Sharing the kinetic energy among the terms of the potential −0.25/r^(3/2) + 0.25 ln r + r⁴

In the continuum in three dimensions, H = −∇² + V(r) (ħ = 1, mass ½), with V(r) = −0.25/r^(3/2) + 0.25 ln r + r⁴. Bound the lowest level E for ℓ = 0, ℓ = 2 and ℓ = 4 by splitting H into three one-term problems. Errors, in brackets, are relative to the kinetic energy.

Bounds are rounded outwards (lower ones down, upper ones up), and the scaled levels ε are rounded down. Errors come from the printed numbers.

Give each term a share x of T = −∇². The lowest level of a sum is at least the sum of the lowest levels, which by scaling are 0.00390625ε/x³ for −0.25/r^(3/2), 0.25[ε − ½ ln(0.25/x)] for 0.25 ln r and x^(2/3) ε for r⁴. Each ε is the level for coefficients of unit size. It depends on λ, where the centrifugal term is (λ² − ¼)/r². Validated node counts bound ε from below. The best shares make ⟨T⟩ equal in the pieces' own ground states. Next, λ²/r² can have its own shares y, so that a piece's kinetic part is proportional to x(−d²/dr² − 1/(4r²)) + yλ²/r², and its own λ is λ√(y/x). The best y make the pieces agree on ⟨1/r²⟩ too. Moments are uncertified, as is a piece's slack, which is its energy in the true state minus its lowest level. Errors are measured from the middle of the true level's interval.

For ℓ = 0, λ = 0.5, and the true level has 3.2279 < E < 3.2280, ⟨T⟩ ≈ 2.74 and ⟨1/r²⟩ ≈ 3.75. With ε = −0.29863, 1.04433 and 3.79967, equal shares give −0.031 + 0.297 + 1.827, or E ≥ 2.09 (42%), and ⟨T⟩ ≈ 0.283, 0.375 and 3.65. Shares 0.189, 0.0452 and 0.7658 give −0.173 + 0.047 + 3.180, or E ≥ 3.05 (6.5%), with ⟨T⟩ ≈ 2.74, 2.77 and 2.77, and ⟨1/r²⟩ ≈ 6.61, 4.50 and 3.34. With both kinds of share:
term | x | y | own λ | ε | level | ⟨1/r²⟩ | share of slack
−0.25/r^(3/2) | 0.049 | 0.359 | 1.3534 | −0.00436633 | −0.1450 | 3.87 | 72%
0.25 ln r | 0.038 | 0.0597 | 0.62671 | 1.14245 | 0.0501 | 3.87 | 16%
r⁴ | 0.913 | 0.5813 | 0.39896 | 3.49363 | 3.2879 | 3.88 | 12%
This sums to E ≥ 3.193 (1.3%), so y removes 80% of the error. The radial function exp(−½(r/b)²) has ⟨H⟩ ≈ 1.5/b² − 0.345684/b^(3/2) + 0.00456125 + 0.25 ln b + 3.75b⁴. At b = 0.738 that is 2.7541 − 0.5452 − 0.0714 + 1.1124, so E ≤ 3.250 (0.80%). The radial function exp(−½(r/b)^2.1) has ⟨H⟩ ≈ 1.6268/b² − 0.360012/b^(3/2) − 0.00386731 + 0.25 ln b + 3.13535b⁴. At b = 0.771 that is 2.7367 − 0.5318 − 0.0689 + 1.1079, so E ≤ 3.244 (0.59%).

For ℓ = 2, λ = 2.5, and the true level has 10.68974 < E < 10.68975, ⟨T⟩ ≈ 7.32 and ⟨1/r²⟩ ≈ 0.799. With ε = −0.000197046, 2.0133 and 10.8424, equal shares give −0.00002 + 0.539 + 5.212, or E ≥ 5.75 (67%), and ⟨T⟩ ≈ 0.000187, 0.375 and 10.4. Shares 0.0237, 0.0171 and 0.9592 give −0.0578 + 0.1680 + 10.5454, or E ≥ 10.655 (0.47%), with ⟨T⟩ ≈ 7.32, 7.31 and 7.33, and ⟨1/r²⟩ ≈ 1.03, 0.909 and 0.794. With both kinds of share:
term | x | y | own λ | ε | level | ⟨1/r²⟩
−0.25/r^(3/2) | 0.0027 | 0.0295 | 8.2636 | −0.000000257848 | −0.05117 | 0.799
0.25 ln r | 0.008 | 0.0213 | 4.0793 | 2.41296 | 0.17299 | 0.799
r⁴ | 0.9893 | 0.9492 | 2.4488 | 10.6423 | 10.56625 | 0.799
This sums to E ≥ 10.6880 (0.024%), so y removes 95% of the error. The radial function r² exp(−½(r/b)^2.4) has ⟨H⟩ ≈ 5.17802/b² − 0.156497/b^(3/2) + 0.0926382 + 0.25 ln b + 7.04768b⁴. At b = 0.841 that is 7.32102 − 0.20291 + 0.04935 + 3.52558, so E ≤ 10.6931 (0.046%).

For ℓ = 4, λ = 4.5, and the true level has 19.251784 < E < 19.251785, ⟨T⟩ ≈ 12.9 and ⟨1/r²⟩ ≈ 0.505. With ε = −0.00000809249, 2.49711 and 19.3012, equal shares give −9×10⁻⁷ + 0.66 + 9.28, or E ≥ 9.9 (72%), and ⟨T⟩ ≈ 7.68×10⁻⁶, 0.375 and 18.6. Shares 0.00925, 0.00965 and 0.9811 give −0.0399 + 0.2175 + 19.0572, or E ≥ 19.234 (0.14%), with ⟨T⟩ ≈ 13.0, 13.0 and 12.9, and ⟨1/r²⟩ ≈ 0.594, 0.552 and 0.505. With both kinds of share:
term | x | y | own λ | ε | level | ⟨1/r²⟩
−0.25/r^(3/2) | 0.00092 | 0.0106 | 15.275 | −0.00000000724098 | −0.036324 | 0.496
0.25 ln r | 0.004 | 0.0112 | 7.5299 | 2.95542 | 0.221959 | 0.504
r⁴ | 0.99508 | 0.9782 | 4.4617 | 19.1284 | 19.065607 | 0.506
This sums to E ≥ 19.25124 (0.0042%), so y removes 97% of the error. The radial function r⁴ exp(−½(r/b)^2.4) has ⟨H⟩ ≈ 8.680035/b² − 0.10894/b^(3/2) + 0.146811 + 0.25 ln b + 14.14372b⁴. At b = 0.819 that is 12.94058 − 0.14698 + 0.09689 + 6.36355, so E ≤ 19.2541 (0.018%).